A two-dimensional donor with Rashba coupling, in a Zeeman field

In effective atomic units, H = ½p² + 1.5(σ_xp_y − σ_yp_x) − 0.1σ_z − 1/r, with Pauli matrices σ. Enclose E, the lowest level with J_z = L_z + σ_z/2 = −3/2, in the 2D continuum.

Bounds, including intermediate ones, are rounded outwards (lower ones down, upper ones up), and each ε up to which W ≥ 0 is proved is rounded down. Gaps and percentages come from the printed numbers.

Without the attraction, H₀ has the lowest band ½p² − √((1.5p_y)² + (1.5p_x)² + 0.1²). At its minimum the spin makes an angle with the field whose cosine is 2/45, and the energy is E₀ = −1.5²/2 − 0.1²/4.5 ≈ −1.12722.

Absorbing the coupling into a matrix gauge field costs at most (2.25 + 2.25)/2, so the diamagnetic inequality gives E ≥ −2 − 2.25 − 0.1 = −4.35. Giving 0.15p² to the attraction puts its lowest level in this sector, n = 3/2, at −(2/9)/0.3. Then the band of H₀ − 0.15p² starts at −1.5²/1.4 − 0.7·0.1²/4.5 ≥ −1.6087. Together, E ≥ −2.3495. From above, the trial function r e^(−λr) with n, m, spin = 3/2, −1, ↓ has ⟨H⟩ = 0.5λ² − (2/3)λ + 0.1, and λ = 0.67 gives E ≤ −0.1222.

To prove E ≥ ε, show that H − ε has no negative eigenvalue. For a share t of the kinetic energy, write H − ε = [t(p² + λ²)/2 − 1/r] + W. The bracket is diagonal in the Sturmians, which are Coulomb functions with the common exponent λ and ⟨1/r⟩ = 1. Its entries are tλn − 1, with n = radial nodes + |m| + ½, so only the first few are negative. If W ≥ 0, then W ≥ WP(PWP)⁻¹PW for any projector P (Aronszajn), and with P on a few Sturmians that leaves a finite matrix. For one function φ, with w = ⟨s, Wφ⟩ on each Sturmian s, the determinant changes sign, so that one negative eigenvalue is lifted, if ⟨φ, Wφ⟩ + Σw²/(tλn − 1) < 0. Sturmians left out of a table have w = 0.

Take t = 0.26, λ = 2 and ε = −2.07. Then the band of H₀ − 0.13p² starts at −1.5²/1.48 − 0.74·0.1²/4.5 ≥ −1.52192. That is at least ε + tλ²/2 = −1.55, so W ≥ 0. For the single Sturmian φ with n, m, spin = 3/2, −1, ↓,
  Wφ = [2.22/r + 0.07 + 1.5(σ_xp_y − σ_yp_x) − 0.1σ_z]φ.
The table has each operator's element between s and φ at λ = 1. By scaling, w is their sum with the weights 0.07/2 = 0.035, 1.5 and −0.1/2 = −0.05, plus 2.22 for s = φ.
s (n, m, spin) | overlap | σ_xp_y − σ_yp_x | σ_z | w | tλn − 1 | w²/(tλn − 1)
3/2, −1, ↓ | 3/2 | 0 | −3/2 | 2.3475 | −0.22 | −25.049
5/2, −1, ↓ | −√3/2 | 0 | √3/2 | −0.073612 | 0.3 | 0.0181
5/2, −2, ↑ | 0 | −√3 | 0 | −2.5981 | 0.3 | 22.500
The last column and ⟨φ, Wφ⟩ = 2.3475 add up to −0.18 < 0. That lifts the bracket's only negative entry, so E ≥ −2.07.

A mixture φ = Σ c·s does better, at t = 0.22, λ = 2 and ε = −1.922. Then the band of H₀ − 0.11p² starts at −1.5²/1.56 − 0.78·0.1²/4.5 ≥ −1.44405. That covers ε + tλ²/2 = −1.482. With ⟨X⟩ for ⟨s, Xφ⟩ at λ = 2,
  w = ⟨s, Wφ⟩ = 1.56·n·c − 0.078⟨1⟩ + 1.5⟨σ_xp_y − σ_yp_x⟩ − 0.1⟨σ_z⟩.
s (n, m, spin) | c | ⟨1⟩ | ⟨σ_xp_y − σ_yp_x⟩ | ⟨σ_z⟩ | w | tλn − 1 | w²/(tλn − 1)
3/2, −1, ↓ | 10 | 7.5000 | −12.124 | −7.5000 | 5.379 | −0.34 | −85.10
5/2, −1, ↓ | 0 | −3.623 | 0 | 3.623 | −0.07971 | 0.1 | 0.064
5/2, −2, ↑ | 7 | 8.75000 | −18.0276 | 8.75000 | −1.299 | 0.1 | 16.87
7/2, −1, ↓ | −1 | −1.750 | 4.950 | 1.750 | 1.927 | 0.54 | 6.877
7/2, −2, ↑ | 0 | −3.913 | 0 | −3.913 | 0.6965 | 0.54 | 0.8984
9/2, −1, ↓ | 0 | 0.9682 | 0 | −0.9682 | 0.02130 | 0.98 | 4.6e-4
9/2, −2, ↑ | 0 | 0 | 2.7386 | 0 | 4.108 | 0.98 | 17.22
Here Σ cw = 42.77 and the last column sums to −43.17. Their total is negative, so E ≥ −1.922.

Now P takes all Sturmians with n ≤ N. The upper bound is Rayleigh–Ritz's in the same shells, with its own λ, and both are checked in interval arithmetic.
N | functions | λ | t | lower | upper | gap/binding | seconds, given λ
3/2 | 1 | 2 | 0.26 | −2.06 | −0.1 | 2.6 | 0.009
5/2 | 3 | 2 | 0.237 | −1.958 | −1.76 | 0.26 | 0.01
7/2 | 5 | 1.9 | 0.237 | −1.909 | −1.838 | 0.094 | 0.01
11/2 | 9 | 1.9 | 0.232 | −1.8873 | −1.8809 | 0.0084 | 0.01
15/2 | 13 | 1.9 | 0.231 | −1.88534 | −1.88485 | 6.5e-4 | 0.01
21/2 | 19 | 1.9 | 0.231 | −1.8851779 | −1.8851700 | 1.0e-5 | 0.01
29/2 | 27 | 1.9 | 0.23 | −1.885174934 | −1.885174900 | 4.5e-8 | 0.009
With E₀ = −2029/1800, the binding energy obeys 0.757952677 ≤ E₀ − E ≤ 0.757952712, and relative gaps use its lower end. The earlier lower bounds fall short of the best upper one by 325% (diamagnetic inequality), 61% (shared kinetic energy), 24% (one-function projection) and 4.9% (mixture).

Perturbation theory from −2/9 adds 0.1 at first order, and −4.5 (|m| = 2) at second order. Its total, −4.62, is below the best lower bound by 361% of the binding energy.

At N = 21/2 and λ = 1.9, a small t leaves more Sturmians with tλn < 1, and a large t makes W ≥ 0 fail sooner:
t | 1/(tλ) | W ≥ 0 is proved up to ε = | lower
0.02 | 26.3 | −1.1863 | none found
0.06 | 8.77 | −1.3072 | −1.88534
0.1 | 5.26 | −1.4325 | −1.885210
0.231 | 2.28 | −1.8817 | −1.8851779
0.46 | 1.14 | −2.9149 | −2.92

The best Ritz function's moments (uncertified), with the first trial's in brackets, are ⟨1/r⟩ ≈ 0.985 (0.447), ⟨r⟩ ≈ 1.26 (2.99), ⟨σ_xp_y − σ_yp_x⟩ ≈ −1.86 (0) and ⟨σ_z⟩ ≈ −0.0411 (−1.00). The weights of abs(m) = 1 and 2 are 0.5206 and 0.4794.

Varying a factor on the coupling:
factor | E₀ | binding at least | at most
0.3 | −0.1259 | 0.32274 | 0.32277
0.7 | −0.5558 | 0.58717 | 0.58719
1 | −2029/1800 | 0.75795 | 0.75796
1.4 | −2.206 | 0.96858 | 0.96869

The sector's lowest level of H + gσ_z is concave in g, and its slope is the mean ⟨σ_z⟩. So the chords between lower bounds at ±g and E ≤ −1.885174900 enclose that mean.
g | lower at g | lower at −g | mean ≥ | ≤
0.03 | −1.886582958 | −1.884114915 | −0.047 | −0.035
0.003 | −1.885300084 | −1.885053263 | −0.0418 | −0.0405
0.0003 | −1.885187292 | −1.885162610 | −0.04131 | −0.04096